A correlation in the three-state Potts antiferromagnet in a field on the medial bow-tie lattice

The infinite medial bow-tie lattice has sites A to E in each cell (x,y). The bonds are A–B, A–C, A–D(0,−1), A–E(0,−1), B–C, B–C(−1,0), B–D, C–E, D–E, D–E(−1,0) and their translates, where a bare letter means cell 0. Each site has a colour a, b or c. δᵢⱼ is 1 for equal colours, uᵢ is 1 for colour a, and both are otherwise 0. The Boltzmann weight has a factor (1/2)^δᵢⱼ for each bond and (2/3)^uᵢ for each site. Bound ⟨δᵢⱼ⟩ on sites A and C, averaged over the lattice's symmetries, in any periodic Gibbs state.

Bounds are rounded outwards (lower ones down, upper ones up), and the gaps between them come from the printed numbers.

Averaging over lattice symmetries and exchanging b and c keeps a state Gibbs. In a Gibbs state any finite set of free sites has Boltzmann probabilities given its boundary (the Dobrushin–Lanford–Ruelle equations), but the boundary's distribution is unknown. So any quantity's average lies between its least and greatest conditional mean, and terms that average to zero by symmetry may be added to it first. The tables give these conditional means, with one boundary state for each distinct row of means, and in each ⟨X⟩ is the wanted average.

Let site 0 = A be free, with the boundary 1 = B, 2 = C, 3 = D(0,−1), 4 = E(0,−1). Take X = (δ₀₁ + δ₀₂ + δ₀₃ + δ₀₄)/4.
boundary | odds a:b:c | X
aaaa | 1:24:24 | 1/49
aaab | 1:6:12 | 9/76
aabb | 2:3:12 | 5/34
aabc | 1:3:3 | 2/7
abbb | 8:3:24 | 17/140
abbc | 4:3:6 | 4/13
bbbb | 32:3:48 | 3/83
bbbc | 16:3:12 | 21/124
bbcc | 8:3:3 | 3/14
X is least at aaaa, so ⟨X⟩ ≥ 1/49. X is greatest at abbc, so ⟨X⟩ ≤ 4/13.

Let site 0 = B be free, with the boundary 1 = A, 2 = C, 3 = C(−1,0), 4 = D. Take X = δ₀₁, Y = δ₁₂, V = u₀ and W = (u₂ + u₃ + u₄)/3. By symmetry ⟨X⟩ = ⟨Y⟩ and ⟨V⟩ = ⟨W⟩.
boundary | odds a:b:c | X | Y | V | W | X − (1/18)(X − Y) − (1/25)(V − W) | X − (2/11)(X − Y) + (1/31)(V − W)
aaaa | 1:24:24 | 1/49 | 1 | 1/49 | 1 | 0.114 | 0.167
aaab | 1:6:12 | 1/19 | 1 | 1/19 | 2/3 | 0.130 | 0.205
aabb | 2:3:12 | 2/17 | 1 | 2/17 | 1/3 | 0.175 | 0.271
aabc | 1:3:3 | 1/7 | 1 | 1/7 | 1/3 | 0.198 | 0.293
abaa | 1:6:12 | 1/19 | 0 | 1/19 | 2/3 | 0.074 | 0.023
abab | 2:3:12 | 2/17 | 0 | 2/17 | 1/3 | 0.120 | 0.089
abac | 1:3:3 | 1/7 | 0 | 1/7 | 1/3 | 0.143 | 0.111
abbb | 8:3:24 | 8/35 | 0 | 8/35 | 0 | 0.207 | 0.194
abbc | 4:3:6 | 4/13 | 0 | 4/13 | 0 | 0.278 | 0.262
baaa | 1:6:12 | 6/19 | 0 | 1/19 | 1 | 0.336 | 0.228
baab | 2:3:12 | 3/17 | 0 | 2/17 | 2/3 | 0.189 | 0.127
baac | 1:3:3 | 3/7 | 0 | 1/7 | 2/3 | 0.426 | 0.334
babb | 8:3:24 | 3/35 | 0 | 8/35 | 1/3 | 0.085 | 0.067
babc | 4:3:6 | 3/13 | 0 | 4/13 | 1/3 | 0.219 | 0.188
bacc | 4:6:3 | 6/13 | 0 | 4/13 | 1/3 | 0.437 | 0.3768
bbaa | 2:3:12 | 3/17 | 1 | 2/17 | 2/3 | 0.244 | 0.308
bbab | 8:3:24 | 3/35 | 1 | 8/35 | 1/3 | 0.141 | 0.249
bbac | 4:3:6 | 3/13 | 1 | 4/13 | 1/3 | 0.275 | 0.370
bbbb | 32:3:48 | 3/83 | 1 | 32/83 | 0 | 0.074 | 0.224
bbbc | 16:3:12 | 3/31 | 1 | 16/31 | 0 | 0.126 | 0.278
bbcc | 8:3:3 | 3/14 | 1 | 4/7 | 0 | 0.235 | 0.376
bcbb | 16:3:12 | 3/31 | 0 | 16/31 | 0 | 329/4650 | 0.096
bcbc | 8:3:3 | 3/14 | 0 | 4/7 | 0 | 0.180 | 0.194
bccc | 16:12:3 | 12/31 | 0 | 16/31 | 0 | 0.345 | 0.333
X − (1/18)(X − Y) − (1/25)(V − W) is least at bcbb, so ⟨X⟩ ≥ 329/4650. X − (2/11)(X − Y) + (1/31)(V − W) is greatest at bacc, so ⟨X⟩ ≤ 0.3768.

Using every such identity gives a linear program for the boundary states' probabilities. Each row below adds one set of free sites, which replaces any that it contains. Gaps are relative to |⟨δᵢⱼ⟩ − 1/3|, the distance from random states, which is 0.109 at the last row's midpoint.
region added | unknowns | ⟨δᵢⱼ⟩ ≥ | ⟨δᵢⱼ⟩ ≤ | gap | time
each single site | 58 | 0.126 | 0.304 | 163% | 0.01 s
A, B | 122 | 0.175 | 0.253 | 72% | 0.02 s
B, C | 192 | 0.191 | 0.253 | 57% | 0.04 s
C(−1,0), B | 388 | 0.193 | 0.253 | 55% | 0.1 s
A, B, C | 392 | 0.197 | 0.253 | 51% | 0.07 s
D(0,−1), A, B | 588 | 0.202 | 0.242 | 37% | 0.3 s
B, C, D, E | 704 | 0.206 | 0.241 | 32% | 0.5 s
B(0,−1), C(0,−1), D(0,−1), E(0,−1), A | 966 | 0.210 | 0.239 | 27% | 3 s

In row 5, the range is [0.162, 0.299] from one region and its own symmetries alone, [0.173, 0.279] with identities between single sites and [0.196, 0.253] with those between pairs. With the weight (1/2)^(δᵢⱼ) changed to w^(δᵢⱼ), row 5 gives [0.068, 0.218] at w = 1/5, [0.130, 0.232] at w = 1/3, [0.253, 0.278] at w = 2/3 and [0.292, 0.301] at w = 4/5.